Consistent marginals for the spin-3/2 XXZ chain with off-diagonal exchange

Each site n ∈ ℤ has a spin Sₙ of length 3/2 (ħ = 1), and

H = Σₙ [SˣₙSˣₙ₊₁ + SʸₙSʸₙ₊₁ + 1.5 SᶻₙSᶻₙ₊₁ + 0.25 (SᶻₙSˣₙ₊₁ + SˣₙSᶻₙ₊₁)].

Bound the ground-state energy per site, e, by requiring a cluster's density matrix to look translation invariant.

Gaps and percentages come from the printed, rounded numbers, unless stated otherwise.

On S₁S₂S₃, sharing each term equally among its copies gives

K = (1/2) (Sˣ₁Sˣ₂ + Sʸ₁Sʸ₂ + Sˣ₂Sˣ₃ + Sʸ₂Sʸ₃) + (3/4) (Sᶻ₁Sᶻ₂ + Sᶻ₂Sᶻ₃) + (1/8) (Sᶻ₁Sˣ₂ + Sˣ₁Sᶻ₂ + Sᶻ₂Sˣ₃ + Sˣ₂Sᶻ₃),

whose translates add up to H. The lowest of the 64 levels of K is −3.99551. So e ≥ −3.9956 (bounds are verified and rounded outwards). Averaged over translations, the true state has the same reduced density matrix (marginal) on S₁S₂ and S₂S₃, and minimizing ⟨K⟩ under that condition raises the bound to −3.9102. To see what matters, each row below requires one more operator to have the same mean on all its copies in the cluster. Each was picked for its gain and simplicity, from up to 13 tried at that step.

operator | copies' means in the previous optimal density matrix | e ≥ | part of the full gain so far | lost if only this row is dropped (from unrounded values)
(Sᶻₙ)² | 1.90, 1.80, 1.90 | −3.9828 | 15% | 41%
Sˣₙ(Sᶻₙ₊₁)³ | −1.41, −0.99 | −3.9644 | 37% | 3%
SᶻₙSˣₙ₊₁ + SˣₙSᶻₙ₊₁ | −1.20, −1.31 | −3.9565 | 46% | 1%
SᶻₙSˣₙ₊₁ | −0.637, −0.621 | −3.9535 | 49% | 6%
(Sᶻₙ)³Sˣₙ₊₁ | −1.256, −1.283 | −3.9511 | 52% | 3%
(Sᶻₙ)²(Sˣₙ₊₁)² | 1.722, 1.696 | −3.9510 | 52% | 1%
(Sˣₙ)² | 1.064, 1.061, 1.073 | −3.9502 | 53% | 0.9%

The multipliers of these conditions add terms that cancel between translates. Rounded, they give the certificate

K′ = 0.5 (Sˣ₁Sˣ₂ + Sʸ₁Sʸ₂) + 0.5 (Sˣ₂Sˣ₃ + Sʸ₂Sʸ₃) + 0.75 Sᶻ₁Sᶻ₂ + 0.75 Sᶻ₂Sᶻ₃ + 0.44 (Sᶻ₁Sˣ₂ + Sˣ₁Sᶻ₂) − 0.19 (Sᶻ₂Sˣ₃ + Sˣ₂Sᶻ₃) + 0.24 (Sᶻ₁)² − 0.62 (Sᶻ₂)² + 0.38 (Sᶻ₃)² − 0.18 Sˣ₁(Sᶻ₂)³ + 0.18 Sˣ₂(Sᶻ₃)³ − 0.6 Sᶻ₁Sˣ₂ + 0.6 Sᶻ₂Sˣ₃ + 0.2 (Sᶻ₁)³Sˣ₂ − 0.2 (Sᶻ₂)³Sˣ₃ + 0.08 (Sᶻ₁)²(Sˣ₂)² − 0.08 (Sᶻ₂)²(Sˣ₃)² + 0.02 (Sˣ₁)² − 0.14 (Sˣ₂)² + 0.12 (Sˣ₃)².

The lowest of the 64 levels of K′ is −3.9522. So e ≥ −3.9522. The last row's −3.9502 uses the multipliers before rounding, and the full −3.9102 uses all the conditions, in separate certificates.

Matrix-product states of bond dimension χ give e ≤ −3.864 (χ = 2) and −3.875 (χ = 4 to 32). The best product state found has −3.608, so the correlation energy is about 0.267. The table's three lower bounds impose no condition, equal means for the terms of H, and equal marginals. The gap from the third to −3.875 is given relative to the correlation energy.

cluster | states | no condition | terms of H | marginals | gap | time
S₁S₂ | 16 | −4.520 | −4.520 | −4.520 | 242% | 0.02 s
S₁S₂S₃ | 64 | −3.9956 | −3.9956 | −3.9102 | 13% | 0.06 s
S₁…S₄ | 256 | −3.964 | −3.904 | −3.902 | 10% | 5 s

Hence −3.902 ≤ e ≤ −3.875. The lower bound comes from the marginals on S₁…S₄, by a separate certificate that is not printed. On S₁…S₄, operators outside H close 7% of the gap left at −3.904.

uncertified mean (a selection) | optimum on 3 spins | on 4 | trial state
SˣₙSˣₙ₊₁ + SʸₙSʸₙ₊₁ | −1.012 | −0.986 | −0.861
SᶻₙSᶻₙ₊₁ | −1.737 | −1.752 | −1.802
SᶻₙSˣₙ₊₁ + SˣₙSᶻₙ₊₁ | −1.171 | −1.152 | −1.248
(Sᶻₙ)² | 1.855 | 1.866 | 1.912
Sˣₙ(Sᶻₙ₊₁)³ | −1.196 | −1.171 | −1.277
SᶻₙSˣₙ₊₁ | −0.585 | −0.576 | −0.624
(Sᶻₙ)³Sˣₙ₊₁ | −1.196 | −1.171 | −1.277
(Sᶻₙ)²(Sˣₙ₊₁)² | 1.695 | 1.725 | 1.771

The optimum has entropy 1.24 bits on S₁S₂S₃ but 1.58 on S₁S₂, a drop that no translation-invariant state can have. On S₁…S₄ the drop is 1.5 bits.

With coefficient g on O = SᶻₙSˣₙ₊₁ + SˣₙSᶻₙ₊₁, equal marginals within S₁S₂S₃ and freshly optimized trial states with χ ≤ 16 give:

g | e ≥ | e ≤ | product state | gap | ⟨O⟩ at the optimum | in the trial state
0.125 | −3.795 | −3.748 | −3.441 | 15% | −0.658 | −0.752
0.25 | −3.9102 | −3.875 | −3.608 | 13% | −1.171 | −1.248
0.375 | −4.079 | −4.051 | −3.827 | 13% | −1.484 | −1.538
0.5 | −4.277 | −4.255 | −4.070 | 12% | −1.674 | −1.716
0.75 | −4.726 | −4.712 | −4.591 | 12% | −1.896 | −1.918